Blume–Emery–Griffiths model on the layered tetragonal lattice, with J₁, J₂, J₃, J₄, K₁ and D

The infinite layered tetragonal lattice consists of the integer points (x, y, z), with metric R² = 2x² + 2y² + 3z². Each site has a spin S = 0 or ±1, and H = Σ J SᵢSⱼ + Σ K Sᵢ²Sⱼ² + Σ D Sᵢ², counting each pair once, with couplings labelled by symmetry class.

class | R² | example | pairs per site
1 | 2 | (0,0,0) to (1,0,0) | 2
2 | 3 | (0,0,0) to (0,0,1) | 1
3 | 4 | (0,0,0) to (1,1,0) | 2
4 | 5 | (0,0,0) to (1,0,1) | 4

Bound the ground-state energy per site, E₀, for (J₁, J₂, J₃, J₄, K₁, D) = (3, 1, 1, −1, −1, 1), (−6, −3, 3, 2, 4, 6), (3, 2, 2, 1, 2, 2) and (5, 4, 2, 4, 5, 9).

With spatial averages Q = ⟨S²⟩, C = ⟨SᵢSⱼ⟩ and X = ⟨Sᵢ²Sⱼ²⟩, the energy per site is E = 2J₁C₁ + J₂C₂ + 2J₃C₃ + 4J₄C₄ + 2K₁X₁ + DQ. An inequality that holds in every state of a small cluster can be averaged over all the cluster's symmetry images. That makes it a linear constraint on these moments in any configuration, periodic or not. Below, a, b, c, … are the values on a cluster's sites, in order, and brackets give the classes of their pairs. Each step adds a constraint that the last optimum violates, and minimizes E again. The steps were picked from a wider search, with the final certificate known.

For (3, 1, 1, −1, −1, 1), E = Q + 6C₁ + C₂ + 2C₃ − 4C₄ − 2X₁. Term by term, E ≥ −15 at the moments (Q, C₁, C₂, C₃, C₄, X₁) = (0, −1, −1, −1, 1, 1).
On the pair a (0,0,0), b (1,0,1) [in class 4], the integer N = a−b has ⟨N⟩ = 0 and ⟨N²⟩ = 2Q − 2C₄, so N(N−1) ≥ 0 gives L₁ = Q − C₄ ≥ 0. It was −1 at the last optimum; now linear programming gives E ≥ −14 at (1, −1, −1, −1, 1, 1).
On the triangle a (1,0,0), b (0,1,0), c (0,0,1) [ab in class 3; ac, bc in 4], (a+b−2c)(a+b−2c−1) ≥ 0 gives L₂ = 3Q + C₃ − 4C₄ ≥ 0. It was −2; now E ≥ −12 at (1, −1, −1, −1, 1/2, 1).
On the sites of L₂, ab − ac − bc ≥ −1 in all 3³ states, so L₃ = 1 + C₃ − 2C₄ ≥ 0. It was −1; now E ≥ −32/3 at (1/3, −1, −1, −1, 0, 1).
On (0,0,0), (0,0,1) [in class 2], a² + b² + 2ab ≥ 0 in all 3² states, so L₄ = Q + C₂ ≥ 0. It was −2/3; now E ≥ −10 at (1/3, −1, −1/3, −1, 0, 1).
The certificate is E + 10 = 2L₃ + L₄ + 6(1 + C₁) + 2(1 − X₁), in which no term is negative. From above, a search of periodic cells suggests S = −1 where x + y + z ≡ 0 mod 2; otherwise S = +1 (2-site cell). Per cell SᵢSⱼ sums to −4 over 4, −2 over 2, 4 over 4 and 8 over 8 pairs, and the moments are (1, −1, −1, 1, 1, 1), so E₀ = −10.
Relative to the ordering energy (a uniformly random configuration’s energy minus this one’s), −2/9 + 10 = 88/9, the gap went 51%, 41%, 20%, 6.8%, 0, and dropping one constraint reopens it to 20% (L₃) or 6.8% (L₄). The simpler choice of S = 0 everywhere has moments (0, 0, 0, 0, 0, 0), so the certificate's nonzero terms are L₃ = 1, 1 + C₁ = 1 and 1 − X₁ = 1, and it lies 2·1 + 6·1 + 2·1 = 10 above the lower bound.

For (−6, −3, 3, 2, 4, 6), E = 6Q − 12C₁ − 3C₂ + 6C₃ + 8C₄ + 8X₁. With L₁ to L₄, E ≥ −29 at (0, 1, 1, −1, −1, 0).
On (0,0,0), (1,0,0) [in class 1], (a−b)(a−b−1) ≥ 0 gives L₅ = Q − C₁ ≥ 0. It was −1; now E ≥ −23 at (1, 1, 1, −1, −1, 0).
On the sites of L₅, −ab + a²b² ≥ 0 in all 3² states, so L₆ = −C₁ + X₁ ≥ 0. It was −1; now E ≥ −17 at (0, 0, 1, −1, −1, 0).
On the sites of L₄, (a−b)(a−b−1) ≥ 0 gives L₇ = Q − C₂ ≥ 0. It was −1; now E ≥ −15 at (1, 1, 1, −1, −1, 1).
On (0,0,0), (1,0,0), (0,0,1) [ab in 1; ac in 2; bc in 4], a² + c² − ab − 2ac + bc ≥ 0 in all 3³ states, so L₈ = 2Q − C₁ − 2C₂ + C₄ ≥ 0. It was −2; now E ≥ −37/3 at (1/3, 1/3, −1/3, −1, −1, 1/3).
On (0,0,0), (1,1,0) [in class 3], a² + b² + 2ab ≥ 0 in all 3² states, so L₉ = Q + C₃ ≥ 0. It was −2/3; now E ≥ −12 at (1, 1, 0, −1, −1, 1).
On the square a (0,0,0), b (1,0,0), c (0,1,0), d (1,1,0) [ab, ac, bd, cd in 1; ad, bc in 3], N = a−b−c+d has ⟨N⟩ = 0 and ⟨N²⟩ = 4Q − 8C₁ + 4C₃, so N(N−1) ≥ 0 gives L₁₀ = Q − 2C₁ + C₃ ≥ 0. It was −2; now E ≥ −19/2 at (1, 0, 1/2, −1, −1, 0).
On the sites of L₅, −a² − b² + a²b² ≥ −1 in all 3² states, so L₁₁ = 1 − 2Q + X₁ ≥ 0. It was −1; now E ≥ −8 at (1/2, 0, 0, −1/2, −1, 0).
On the tetrahedron a (0,0,0), b (1,1,0), c (1,0,1), d (0,1,1), add these lines, whose means follow the arrows:
  a² + b² + c² + d² → 4Q
  2(ab + cd) → 4C₃
  2(ac + ad + bc + bd) → 8C₄
Over 3⁴ states the least sum is 0, so L₁₂ = Q + C₃ + 2C₄ ≥ 0. It was −2; now E ≥ −3/2 at (1/2, 0, 1/2, −1/2, 0, 0).
The certificate is E + 3/2 = 5L₆ + (3/2)L₈ + (11/4)L₁₀ + (3/2)L₁₁ + (13/4)L₁₂ + (3/2)X₁. Take S = −1 at (0,0,0); S = +1 at (1,1,0); otherwise S = 0, with periods (0,0,1), (2,0,0), (0,2,0) (4-site cell). Per cell SᵢSⱼ sums to 0 over 8, 2 over 4, −4 over 8 and 0 over 16 pairs, which matches the optimum, so E₀ = −3/2.
Relative to the ordering energy, 68/9 + 3/2 = 163/18, the gap went 304%, 237%, 171%, 149%, 120%, 116%, 88%, 72%, 0, and dropping one constraint reopens it to 28% (L₆), 17% (L₈), 44% (L₁₀), 17% (L₁₁) or 72% (L₁₂). For general couplings the multipliers are J₂ + 4J₄ − 2J₁ − 4J₃ on L₆, −J₂/2 on L₈, (8J₃ − J₂ − 8J₄)/4 on L₁₀, (2J₃ − J₂ − D)/2 on L₁₁, (J₂ + 8J₄)/4 on L₁₂ and (4J₁ − J₂ + 6J₃ − 8J₄ + 4K₁ + D)/2 on X₁. Varying J₃ alone, the proof holds for 5/2 ≤ J₃ ≤ 17/4.

For (3, 2, 2, 1, 2, 2), E = 2Q + 6C₁ + 2C₂ + 4C₃ + 4C₄ + 4X₁. With L₁ to L₁₂, E ≥ −8 at (1/2, −1, −1/2, −1/2, 0, 0).
On the sites of L₅, ab + a²b² ≥ 0 in all 3² states, so L₁₃ = C₁ + X₁ ≥ 0. It was −1; now E ≥ −6 at (1, −1, −1, −1, 0, 1).
On the sites of L₈, a² + c² + ab + 2ac + bc ≥ 0 in all 3³ states, so L₁₄ = 2Q + C₁ + 2C₂ + C₄ ≥ 0. It was −1; now E ≥ −5 at (1, −1, −1/2, −1, 0, 1).
On (0,0,0), (1,0,0), (0,1,0) [ab, ac in 1; bc in 3], 2a² + b² + c² + 2ab + 2ac + 2bc − a²b² − a²c² ≥ 0 in all 3³ states, so L₁₅ = 2Q + 2C₁ + C₃ − X₁ ≥ 0. It was −2; now E ≥ −13/5 at (3/5, −1/5, −1/2, −3/5, 0, 1/5).
On the square a (0,0,0), b (1,0,0), c (0,1,0), d (1,1,0), add:
  a² + b² + c² + d² → 4Q
  2(ab + ac + bd + cd) → 8C₁
  2(ad + bc) → 4C₃
Over 3⁴ states the least sum is 0, so L₁₆ = Q + 2C₁ + C₃ ≥ 0. It was −2/5; now E ≥ −2 at (1/2, 0, −1/2, −1/2, 0, 0).
The certificate is E + 2 = 2L₄ + 2L₁₁ + 2L₁₂ + 2L₁₃ + 2L₁₆. Take S = −1 at (0,0,0); S = +1 at (0,0,1); otherwise S = 0, with periods (1,1,1), (1,−1,1), (−1,1,1) (4-site cell). Per cell SᵢSⱼ sums to 0 over 8, −2 over 4, −4 over 8 and 0 over 16 pairs, which matches the optimum, so E₀ = −2.
Relative to the ordering energy, 28/9 + 2 = 46/9, the gap went 117%, 78%, 59%, 12%, 0, and dropping one constraint reopens it to 39% (L₁₁), 59% (L₁₂) or 12% (L₁₆). Dropping just L₄ or L₁₃ costs nothing. For general couplings the multipliers are J₂ on L₄, (J₂ + 2J₃ − D)/2 on L₁₁, 2J₄ on L₁₂, 2J₁ − 4J₃ + 4J₄ on L₁₃, 2J₃ − 2J₄ on L₁₆ and (6J₃ + 4K₁ + D − 4J₁ − J₂ − 8J₄)/2 on X₁. Varying K₁ alone, the proof holds for K₁ ≥ 2.

For (5, 4, 2, 4, 5, 9), E = 9Q + 10C₁ + 4C₂ + 4C₃ + 16C₄ + 10X₁. With L₁ to L₁₆, E ≥ −4 at (1/2, 0, −1/8, 1, −3/4, 0).
On the sites of L₁, a² + b² + 2ab ≥ 0 in all 3² states, so L₁₇ = Q + C₄ ≥ 0. It was −1/4; now E ≥ −3 at (1, −1, 0, 1, −1, 1).
On the sites of L₈, b² + c² + ab + ac + 2bc ≥ 0 in all 3³ states, so L₁₈ = 2Q + C₁ + C₂ + 2C₄ ≥ 0. It was −1; now E ≥ −3/2 at (1/2, 0, −1/3, 1/6, −1/3, 0).
The certificate is E + 3/2 = (5/4)L₆ + (3/2)L₁₁ + 4L₁₂ + (29/4)L₁₃ + 4L₁₈. Take S = −1 at (0,0,0); S = +1 at (0,1,1); otherwise S = 0, with periods (1,1,0), (1,−1,0), (0,0,2) (4-site cell). Per cell SᵢSⱼ sums to 0 over 8, 0 over 4, 4 over 8 and −8 over 16 pairs, and the moments are (1/2, 0, 0, 1/2, −1/2, 0), so E₀ = −3/2.
Relative to the ordering energy, 94/9 + 3/2 = 215/18, the gap went 21%, 13%, 0, and dropping one constraint reopens it to 13% (L₁₁), 33% (L₁₂), 25% (L₁₃) or 13% (L₁₈). Dropping just L₆ costs nothing. The simpler choice of S = 0 everywhere has moments (0, 0, 0, 0, 0, 0), so the certificate's nonzero term is L₁₁ = 1, and it lies (3/2)·1 = 3/2 above the lower bound.

The searches whose results were kept took 0.2 s, with candidate clusters and inequalities already listed.